An infinite flat honeycomb sheet of BaS, with a cell of 9.3 bohr and model ions

The sheet has two axes of 9.3 bohr at 120°, and each cell holds Ba at (1/3, 2/3, 0) and S at (2/3, 1/3, 0), given as two fractions of those axes and a height z in bohr. The atoms are clamped model ions, with Z = 2, r_c = 2.25 for Ba, and Z = 6, r_c = 0.8 for S. They repel as point charges, and attract an electron by −Z[erf(2r/r_c + 2) + erf(2r/r_c − 2)]/2r. Electrons, N = 8 per cell, move in all of three-dimensional space with kinetic energy p²/2 and repulsion 1/r (atomic units). Bound the ground-state energy per cell, e, in the limit of large periodic supercells.

Bounds are rounded outwards (lower ones down, upper ones up). Gaps and percentages come from the printed numbers.

From below. Replace the repulsion by erf(r/s)/r with s = 2.2, which is smaller and has a positive Fourier transform. Its energy then lies above its tangent at any reference charge (Onsager). Neutralize each ion by Gaussian clouds ∝ exp(−r²/w²), with the charges Ba 2 (w = 3.4); S 6 (w = 1.2). The electrons become independent, and a cloud of charge q adds q erf(r/√(w² + s²))/r to its ion's potential, which makes it short-ranged:

r | 0.7 | 1 | 3 | 4 | 6
Ba | 0.48 | 0.43 | −0.081 | −0.074 | −0.012
S | −0.47 | −2.0 | −0.18 | −0.036 | −0.00071

The constants per cell are −N/(s√π) = −2.052 for the electrons' self-energy, −7.737 for the clouds', and 0.502 from the leftover repulsions Σqq′ erfc(d/√(w² + w′² + s²))/d between sites at distance d. They come from these pairs, at unrounded d:

pair | d | number per cell | energy
Ba–S | 5.369 | 3 | 0.484
Ba–Ba | 9.300 | 3 | 0.017
Ba–S | 10.74 | 3 | 0.001
others | – | – | 4×10⁻⁵

Neumann walls can only lower the levels, so cut space at a centred slab of thickness 10. Outside it the potential exceeds −0.040, so nothing there lies below the Fermi level, −0.328. Each screened ion's potential is negative from the walls on, so adding its mirror images lowers the potential inside and makes it periodic. Those bands are certified with 2810 cosine and plane waves, where a Schur complement for the others costs 0.0037, and on 100 k-points, where concavity in k costs 0.0081. With both allowances they sum to at least −3.770, and the occupied ones, with all but the farthest waves' part of that complement, are:

band | parity | near k = 0 | sampled range | electrons | energy
1 | even in z | −0.867 | −0.867 to −0.866 | 2 | −1.733
2 | even in z | −0.339 | −0.347 to −0.339 | 2 | −0.689
3 | even in z | −0.339 | −0.344 to −0.339 | 2 | −0.682
4 | odd in z | −0.330 | −0.330 to −0.328 | 2 | −0.657
The energies total −3.761. Concavity, the farthest waves and rounding take off another 0.009.

From above. Take Bloch orbitals that vanish on the walls (2599 waves, periodic parts frozen around each of 25 k-points). Confining the electric field to the slab can only raise its energy (Thomson), which bounds the electrostatics by an Ewald sum over mirror images, whose cores only repel. The freezing damps exchange at separation r by no more than a factor 1 − (r/22)², and what lies beyond is negative and dropped.

trial state | kinetic | ions and Hartree ≤ | exchange ≤ | e ≤ | time
unpolarized | 3.729 | −11.550 | −2.322 | −10.14 | 10 s

The lower bound depends on the clouds as follows, each with its own s. The sums list the three constants in the order above, and gaps are relative to the trial state's exchange energy.

clouds | s | constants + bands | e ≥ | gap to −10.14, over 2.322 | time
points (w = 0) | 2.3 | −1.962 − 9.812 + 0.006 − 2.045 | −13.82 | 158% | 10 s
Ba 2 (w = 3.4); S 6 (w = 1.2) | 2.2 | −2.052 − 7.737 + 0.502 − 3.770 | −13.06 | 126% | 9 s

At fixed clouds, s trades two losses, measured here in the best trial state: the dropped repulsion erfc(r/s)/r, mirror images included, and the energy of the density's fluctuations about its mean.

s | dropped repulsion | fluctuations | constants + bands | e ≥
0.99 | 0.414 | 2.55 | −4.559 − 10.798 + 0.293 − 0.285 | −15.35
1.5 | 0.927 | 1.26 | −3.009 − 9.415 + 0.360 − 0.892 | −12.96
2.2 | 1.82 | 0.606 | −2.052 − 7.737 + 0.502 − 3.770 | −13.06
2.8 | 2.63 | 0.368 | −1.612 − 6.609 + 0.672 − 6.488 | −14.04
3.3 | 3.29 | 0.258 | −1.368 − 5.860 + 0.849 − 8.493 | −14.88

The walls can also be moved in. The spreads are the electrons' uncertified rms z.

slab | potential outside ≥ | e ≥ (Neumann) | spread | e ≤ (Dirichlet) | spread
6 | – | no certificate | – | −9.68 | 1.11
8 | −0.13 | −13.10 | 1.20 | −10.05 | 1.29
10 | −0.040 | −13.06 | 1.18 | −10.14 | 1.40

So −12.96 ≤ e ≤ −10.14, a gap of 0.353 per electron. Per cell it is 121% of the trial exchange energy and 28% of the upper bound's size. The scan improves on the first choice, s = 2.2. At s = 1.5 the two losses make up 32.9% and 44.7% of the gap, and the band sum's allowances, 0.0096 there, 0.3%, which leaves 22.1% for the rest.